Ground state of 7 particles with the Yukawa repulsion exp(−2r)/r in a 2D quartic trap

7 identical classical particles move in 2 dimensions, each with the energy U = ρ⁴/4 at distance ρ from the centre. Each of the 21 pairs adds v = exp(−2r)/r, with r the straight-line distance. Enclose the lowest energy E₀ over all configurations.

Bounds, including the cost of any other n, are rounded outwards (lower ones down, upper ones up). Gaps come from the printed bounds.

The tangent in r² at r = 1.33 gives v ≥ 0.14883 − 0.05441r² (rounded outwards). As Σ_pairs r² ≤ 7 Σρ², each particle is left with U − 0.38087ρ² ≥ −0.14507, and E₀ ≥ 2.10. A regular 7-gon at ρ = 0.95 has the distances 0.824, 1.485, 1.852. Unrounded, they give v = 0.2333, 0.03450, 0.01328, with U = 0.20363, so E₀ ≤ 3.393.

The best of 600 numerical descents (6 mirror lines), with its particles grouped by ρ, and with distances and energies from the unrounded positions:
particles | ρ | azimuths φ (°) | nearest r | ΣU | Σv within
1 | 0 | – | 0.986 | 0 | 0
6 | 0.986 | 0 60 120 180 240 300 | 0.986 | 1.42061 | 0.99023
Pairs between rows add 0.84566. The total, verified and rounded up, gives E₀ ≤ 3.25650.

Let K(x, x′) = Σ_m K_m(ρ, ρ′) cos m(φ − φ′). If each K_m is a positive semidefinite form in a few functions of ρ, then Σ_ij K, with i = j included, is a sum of squares. Subtracting it and sharing the one-body terms among the pairs gives E₀ ≥ 21 min [v − 2K(x, x′) + W(x) + W(x′)] with W = [U − K(x, x)]/6. With functions adapted to the trial configuration above, a semidefinite program picks K at sampled positions, and the minimum is then bounded rigorously on small cells, and far out by the growth of U. Its dual, the relaxed optimum, is a pair distribution that no configuration need have. The table gives its (uncertified) particle count and mean ρ in zones cut midway between the rows above, omitting zones with under 0.01 and merging neighbours whose means nearly coincide. Gaps are relative to 7a|v′(a)| = 2.94, with a = 0.986 the median nearest distance.
functions for m = 0, 1, … | relaxed optimum | lower bound | gap | seconds
2 1 1 | 7 at 0.89 | 2.633 | 21% | 4.3
3 2 1 1 | 0.44 at 0.41, 6.56 at 0.93 | 3.103 | 5.2% | 4.3
4 3 2 2 1 1 | 1 at ≈0, 6 at 0.99 | 3.25618 | 0.011% | 5.3

A harmonic costs nothing on a thin ring where its own sum vanishes. On the trial's largest row, the unrounded angles give Σ_ij cos m(φ − φ′) = 0 for m = 1 to 5. Most of the best kernel's gap of 0.00032 is lost in passing from sampled positions to whole cells.

The number n of particles with ρ < 0.5 is 1 in the trial and 1 in the best kernel's relaxed optimum. Once n is fixed, pairs with two, one or no particles there can have separate minima. For n = 1 a new kernel gives 6 × 0.16841963 + 15 × 0.14971547 ≥ 3.25624. One more kernel is made for n = 0 and one for n = 2 to 7 together (16 s in all), and each n takes the best bound from any kernel, the earlier ones included:
n | E, at least
0 | 3.32024
1 | 3.25624
2 | 3.40738
3 | 3.56873
4 to 7 | 3.69653
Every ground state thus has n = 1, and any other n costs at least 0.063 more. In all, 3.25624 ≤ E₀ ≤ 3.25650, a gap of 0.0088% against the tangent's 39%.